How low can the lattice energy of rigid-ion CePBr be, over all crystal structures?

Ions are modelled as classical hard spheres with central point charges: Ce⁴⁺ of radius 0.95 Å, P³⁻ of radius 2.1 Å and Br⁻ of radius 1.95 Å. Two ions that don't overlap have the energy Z_i Z_j/r, with r in Å, so the unit is e²/(4πε₀ Å), about 14.4 eV. The radii only define a model, which needn't reproduce a real compound. Bound E₀, the infimum of the Ewald energy per formula unit over all periodic arrangements with the composition CePBr, at any density and with any cell.

Bounds are rounded outwards (lower ones down, upper ones up). Gaps come from the printed bounds.

Onsager spreads each charge over its ion's surface. By Newton's theorem no pair energy changes, and the total with the self-energies Z²/(2R) is a nonnegative field energy. So E₀ ≥ −(16/0.95 + 9/2.1 + 1/1.95)/2 ≈ −(16.8421 + 4.2857 + 0.5128)/2 ≥ −10.83. Shells of like sign may overlap, since that only lowers their repulsion. So the cations' shells can grow by δ if the anions' shrink by δ. The best δ solves 16/(0.95 + δ)² = 9/(2.1 − δ)² + 1/(1.95 − δ)², and δ = 0.74 gives E₀ ≥ −(16/1.69 + 9/1.36 + 1/1.21)/2 ≈ −(9.4675 + 6.6176 + 0.8264)/2 ≥ −8.46.

The contact distances are Ce–Ce 1.9, Ce–P 3.05, Ce–Br 2.9, P–P 4.2, P–Br 4.05, Br–Br 3.9, and the radius ratios are 0.45 and 0.49. Each structure type (or its antitype) below has its free parameters tuned within a range and is shrunk until ions touch. Only the nearest shells are listed.
type | P around Ce | Br around Ce | touching, to 0.5% | volume (Å³) | E, at most
PbFCl (c/a = 1.4) | 4 at 3.08, 8 at 6.69 | 1 at 3.59, 4 at 4.62 | P–P, P–Br | 147 | −6.649
half-Heusler | 4 at 3.51, 12 at 6.72 | 4 at 3.51, 12 at 6.72 | P–Br | 133 | −6.177
The first is P4/nmm (origin choice 1) with a = 5.940 and c/a = 1.4, Ce at (0, 1/2, 0.1), P at (0, 0, 0), Br at (0, 1/2, 0.668).
The PbFCl type lies 1.811 above the better smearing bound. No shells overlap in it, so all of that is field energy.

More generally, replace each pair energy by a smooth h_ij(r) that is no larger beyond contact. If the matrix of Fourier transforms ĥ_ij(k) is positive semidefinite, the sum of h over all pairs and self-pairs is a sum of squares over k, so E₀ ≥ −[h_CeCe(0) + h_PP(0) + h_BrBr(0)]/2. A semidefinite program takes h_ij as a Gaussian-smoothed pair energy plus a polynomial in r² times a Gaussian, and interval arithmetic verifies it. Its dual is the relaxed optimum, a set of neighbour shells (uncertified, and counted only above 0.02 neighbours) that no crystal need have. Gaps are relative to the best lattice energy found.
method | P touching Ce | Br touching Ce | h_CeCe(0), h_PP(0), h_BrBr(0) | lower bound | gap | seconds (per Gaussian width)
ionic radii | – | – | 16.842, 4.286, 0.513 | −10.83 | 63% | –
shifted radii | – | – | 9.467, 6.618, 0.826 | −8.46 | 27% | –
degree 3 | 5.55 | 1.9 | 7.336, 6.754, 0.839 | −7.465 | 12% | 0.7
degree 7 | 4.93 | 1.74 | 7.149, 6.550, 0.818 | −7.259 | 9.2% | 0.7
degree 15 | 4.85 | 1.73 | 7.133, 6.530, 0.816 | −7.240 | 8.9% | 2.1
degree 23 | 4.85 | 1.73 | 7.132, 6.530, 0.816 | −7.239 | 8.9% | 4.6
So −7.239 ≤ E₀ ≤ −6.649.

nearest shells | relaxed optimum | PbFCl type
Ce around Ce | 12.9 at 4.93, 0.86 at 6.02 | 4 at 4.52, 4 at 5.94
P around Ce | 4.85 at 3.05, 9.29 at 5.42 | 4 at 3.08, 8 at 6.69
Br around Ce | 1.73 at 2.90, 3.52 at 5.25 | 1 at 3.59, 4 at 4.62
P around P | 10.5 at 4.20, 10.1 at 6.27 | 4 at 4.20, 4 at 5.94
Br around P | 4.53 at 4.05, 1.86 at 6.10 | 4 at 4.05, 4 at 6.30
Br around Br | 5.66 at 5.93, 5.52 at 7.37 | 4 at 5.04, 4 at 5.94
Without the hard cores between like charges, the bound falls to −7.555, and the optimum has P–P pairs at 3.59 and P–Br pairs at 3.37.